Frustrating spins 1/2 on an offset stack of two triangles

All 6 sites have spin s = 1/2. H = Σ J Sᵢ·Sⱼ over 9 bonds:
J = 3 on 2–4, 3–5
J = 1 on 1–3, 2–3, 4–5, 4–6
J = x on 1–2, 3–4, 5–6
As x rises from 0, bound the first point x* at which the ground state's total spin changes.

Bounds are rounded outwards (lower ones down, upper ones up), and the intercepts and slopes of the states' lines are rounded up. Percentages come from the printed bounds.

Write H = A + xB. For x ≤ 0, Lieb–Mattis applies to the sublattices {1,2,5,6} and {3,4}, of spins 4×1/2 = 2 and 2×1/2 = 1, so S = 1. Let E be the lowest energy with S = 1, and F that of the other 3 sectors. Certified diagonalization (<0.1 s) gives, at x = 0:
S | multiplets | energy ≥ | slope ⟨B⟩ ≤
0 | 5 | −4.739 | −0.087
1 | 9 | −4.808 | 0.310
2 | 5 | −1.803 | 0.597
3 | 1 | 2.499 | 0.751

Split B into solvable pieces:
  S₁·S₂ ≥ −(1/2)×(1/2 + 1) = −0.75; likewise S₅·S₆
  S₃·S₄ ≥ −(1/2)×(1/2 + 1) = −0.75
So B ≥ −2×0.75 − 0.75 = −2.25. By Weyl, F ≥ −4.739 − 2.25x while E's state at x = 0 gives E ≤ −4.807 + 0.31x, so x* ≥ 0.068/2.56 ≥ 0.0265.

E and F are concave, so they lie above their chords and below their states' lines ⟨A⟩ + x⟨B⟩. The spin holds while one of E's lines is under F's chords, and has changed once one of F's lines is under E's chords. A coarse scan first finds the spin changed at x = 0.5, so start there.
x = 0.5: E ≥ −4.694 with line −4.761 + 0.137x, and F ≥ −4.833 (S = 0) with line −4.683 − 0.297x.
  −4.807 + 0.31x minus F's chord is −0.068 at 0 and 0.181 at 0.5, so x* ≥ 0.5×0.068/0.249 ≥ 0.136.
  S = 0's line from x = 0, −4.738 − 0.087x, minus E's chord is 0.07 at 0 and −0.0875 at 0.5, so x* ≤ 0.5×0.07/0.1575 ≤ 0.223.
x = 0.2: E ≥ −4.752 with line −4.801 + 0.247x, and F ≥ −4.764 (S = 0) with line −4.73 − 0.164x.
  −4.801 + 0.247x minus F's chord is −0.062 at 0 and 0.0124 at 0.2, so x* ≥ 0.2×0.062/0.0744 ≥ 0.1666.
  −4.73 − 0.164x minus E's chord is 0.078 at 0 and −0.0108 at 0.2, so x* ≤ 0.2×0.078/0.0888 ≤ 0.1757.
x = 0.17: E ≥ −4.7593 with line −4.8029 + 0.2568x, and F ≥ −4.7591 (S = 0) with line −4.733 − 0.1526x.
  [0, 0.17] is safe: at worst, at 0.17, −4.7592 < −4.7591.
  −4.8029 + 0.2568x minus F's chord is −0.000144 at 0.17 and 0.01246 at 0.2, so x* ≥ 0.17 + 0.03×0.000144/0.012604 ≥ 0.1703.
  −4.733 − 0.1526x minus E's chord is 0.000358 at 0.17 and −0.01152 at 0.2, so x* ≤ 0.17 + 0.03×0.000358/0.011878 ≤ 0.1710.
x = 0.1712: E ≥ −4.759 with line −4.8028 + 0.2564x, and F ≥ −4.7593 (S = 0) with line −4.733 − 0.1531x.
  −4.733 − 0.1531x minus E's chord is 0.000273 at 0.17 and −0.00021072 at 0.1712, so x* ≤ 0.17 + 0.0012×0.000273/0.00048372 ≤ 0.1707.

So 0.1703 ≤ x* ≤ 0.1707. The width is 0.23% of the lower end, and Weyl's bound reached 16% of that end. To first order in x, S = 0 would cross at (−4.739 + 4.808)/(0.31 + 0.087) ≈ 0.174. Classical spins start to cant near 0.434. Further diagonalization finds a ground state with S = 0 at x = 0.172, 0.5, 1, 1.5, 2, 3, 5 and 10.